Which solvable potential comes closest to an algebraic well?

In the continuum in three dimensions, H = −∇² + V(r) (ħ = 1, mass ½), with V(r) = −400/(1 + r)⁴. With n radial nodes, bound the levels (n = 0, ℓ = 0), (n = 0, ℓ = 2), (n = 1, ℓ = 1) and (n = 2, ℓ = 0) by pointwise comparison with solvable potentials. Errors, in brackets, are relative to the binding energy.

Bounds are rounded outwards (lower ones down, upper ones up). Errors and the gap come from the printed numbers.

Let U be V plus the centrifugal term. If U − W ≥ c everywhere, min–max puts each level above c plus W's level, and U − W ≤ c puts it below. Each c is proved in interval arithmetic, for rounded parameters. Only some of the forms tried are listed. On each side the last is the best, leaving aside any that barely improves on a simpler one. Errors are measured from the middle of the node count's interval.

For n = 0, ℓ = 0, U = −400/(1 + r)⁴, and a validated node count gives −157.64 < E < −157.63.
- The Coulomb form, W = s(s − 1)/r² − b/r, has the level −b²/(2n + 2s)². With s = 1 and b = 15.1: W = −15.1/r and U − W ≥ −129.3, tightest at r ≈ 0.13. Adding −(15.1/2)² ≈ −57.0 gives E ≥ −187 (19%).
- The Pöschl–Teller form, W = α²s(s − 1)/sinh²(αr) − α²b(b + 1) sech²(αr), has the level −α²(b − s − 2n)² if b > s + 2n. With α = 5.2, s = 0.93 and b = 2.32: W = −1.760304/sinh²(5.2r) − 208.272896 sech²(5.2r) and U − W ≥ −110.09, tightest at r ≈ 0.060 and 0.23. Adding −(5.2·1.39)² ≈ −52.24 gives E ≥ −162.4 (3.0%).
- From below, the search found no gain from moving s away from 1 in the Coulomb form.
- The oscillator form, W = s(s − 1)/r² + b²r², has the level b(4n + 2s + 1). With s = 1 and b = 42.5: W = 1806.25r² and U − W ≤ −264.6, tightest at r ≈ 0.19. Adding 42.5·3 ≈ 127.5 gives E ≤ −137 (13%).
- Pöschl–Teller, with α = 3.4, s = 1 and b = 4.56: W = −293.087616 sech²(3.4r) and U − W ≤ 0.1, tightest at r ≈ 0.16 and ∞. Adding −(3.4·3.56)² ≈ −146.5 gives E ≤ −146 (7.4%).
- The trigonometric Rosen–Morse form, W = s(s − 1)α²/sin²(αr) − bα cot(αr), has the level −b²/(2n + 2s)² + α²(n + s)² inside a wall at π/α. With α = 5.3, s = 1.36 and b = 18.8: W = 13.752864/sin²(5.3r) − 99.64 cot(5.3r) and U − W ≤ −153.46, tightest at r ≈ 0.069 and 0.25. Adding 7.208² − (18.8/2.72)² ≈ 4.18 gives E ≤ −149.2 (5.4%).
- From above, the search found no gain from moving s away from 1 in the oscillator form.
The gap is 8.4%. This is how far the two best curves lie from U:
r | 0.044 | 0.094 | 0.17 | 0.27 | 0.4
probability inside r | 2% | 15% | 50% | 85% | 98%
Pöschl–Teller, below | 4.2 | 3.1 | 2.1 | 1.5 | 18.7
trigonometric Rosen–Morse, above | 21.3 | 2.8 | 3.5 | 0.3 | 30.5

For n = 0, ℓ = 2, U = −400/(1 + r)⁴ + 6/r², and a validated node count gives −42.888 < E < −42.887.
- Pöschl–Teller, with α = 2.5, s = 2.61 and b = 4.42: W = 26.263125/sinh²(2.5r) − 149.7275 sech²(2.5r) and U − W ≥ −23.317, tightest at r ≈ 0.25 and 0.53. Adding −(2.5·1.81)² ≈ −20.476 gives E ≥ −43.80 (2.1%).
- Oscillator, with s = 3 and b = 15.5: W = 6/r² + 240.25r² and U − W ≤ −138.71, tightest at r ≈ 0.48. Adding 15.5·7 ≈ 108.50 gives E ≤ −30.2 (30%).
- Pöschl–Teller, with α = 2.1, s = 3 and b = 5.94: W = 26.46/sinh²(2.1r) − 181.796076 sech²(2.1r) and U − W ≤ 0.05, tightest at r ≈ 0.42 and 8.8. Adding −(2.1·2.94)² ≈ −38.12 gives E ≤ −38.0 (11%).
- Kratzer, with s = 3.85 and b = 72.2: W = 10.9725/r² − 72.2/r and U − W ≤ 45.535, tightest at r ≈ 0.55. Adding −(72.2/7.7)² ≈ −87.921 gives E ≤ −42.38 (1.2%).

For n = 1, ℓ = 1, U = −400/(1 + r)⁴ + 2/r², and a validated node count gives −31.90 < E < −31.89.
- Coulomb, with s = 2 and b = 42.2: W = 2/r² − 42.2/r and U − W ≥ 0, tightest at r ≈ 0.33 and ∞. Adding −(42.2/6)² ≈ −49.47 gives E ≥ −49.5 (55%).
- Pöschl–Teller, with α = 2.5, s = 1.68 and b = 5.03: W = 7.14/sinh²(2.5r) − 189.568125 sech²(2.5r) and U − W ≥ −23.22, tightest at r ≈ 0.15 and 0.67. Adding −(2.5·1.35)² ≈ −11.39 gives E ≥ −34.7 (8.8%).
- Pöschl–Teller, with α = 1.9, s = 2 and b = 6.38: W = 7.22/sinh²(1.9r) − 169.974684 sech²(1.9r) and U − W ≤ 0.04, tightest at r ≈ 0.48 and ∞. Adding −(1.9·2.38)² ≈ −20.45 gives E ≤ −20.4 (36%).
- Kratzer, with s = 2.95 and b = 64.6: W = 5.7525/r² − 64.6/r and U − W ≤ 36.82, tightest at r ≈ 0.18 and 0.76. Adding −(64.6/7.9)² ≈ −66.87 gives E ≤ −30.0 (5.9%).

For n = 2, ℓ = 0, U = −400/(1 + r)⁴, and a validated node count gives −21.29 < E < −21.28.
- Pöschl–Teller, with α = 2.6, s = 0.83 and b = 5.76: W = −0.953836/sinh²(2.6r) − 263.218176 sech²(2.6r) and U − W ≥ −22.17, tightest at r ≈ 0.067 and 0.78. Adding −(2.6·0.93)² ≈ −5.85 gives E ≥ −28.1 (32%).
- Pöschl–Teller, with α = 1.6, s = 1 and b = 6.82: W = −136.530944 sech²(1.6r) and U − W ≤ 0, tightest at r ≈ 0.63 and ∞. Adding −(1.6·1.82)² ≈ −8.48 gives E ≤ −8.4 (61%).
- Kratzer, with s = 2.19 and b = 55.5: W = 2.6061/r² − 55.5/r and U − W ≤ 27.9, tightest at r ≈ 0.13 and 0.99. Adding −(55.5/8.38)² ≈ −43.86 gives E ≤ −15.9 (25%).

By these comparisons, the step from (n = 0, ℓ = 2) up to (n = 1, ℓ = 1) is between 7.6 and 13.8, which proves their order.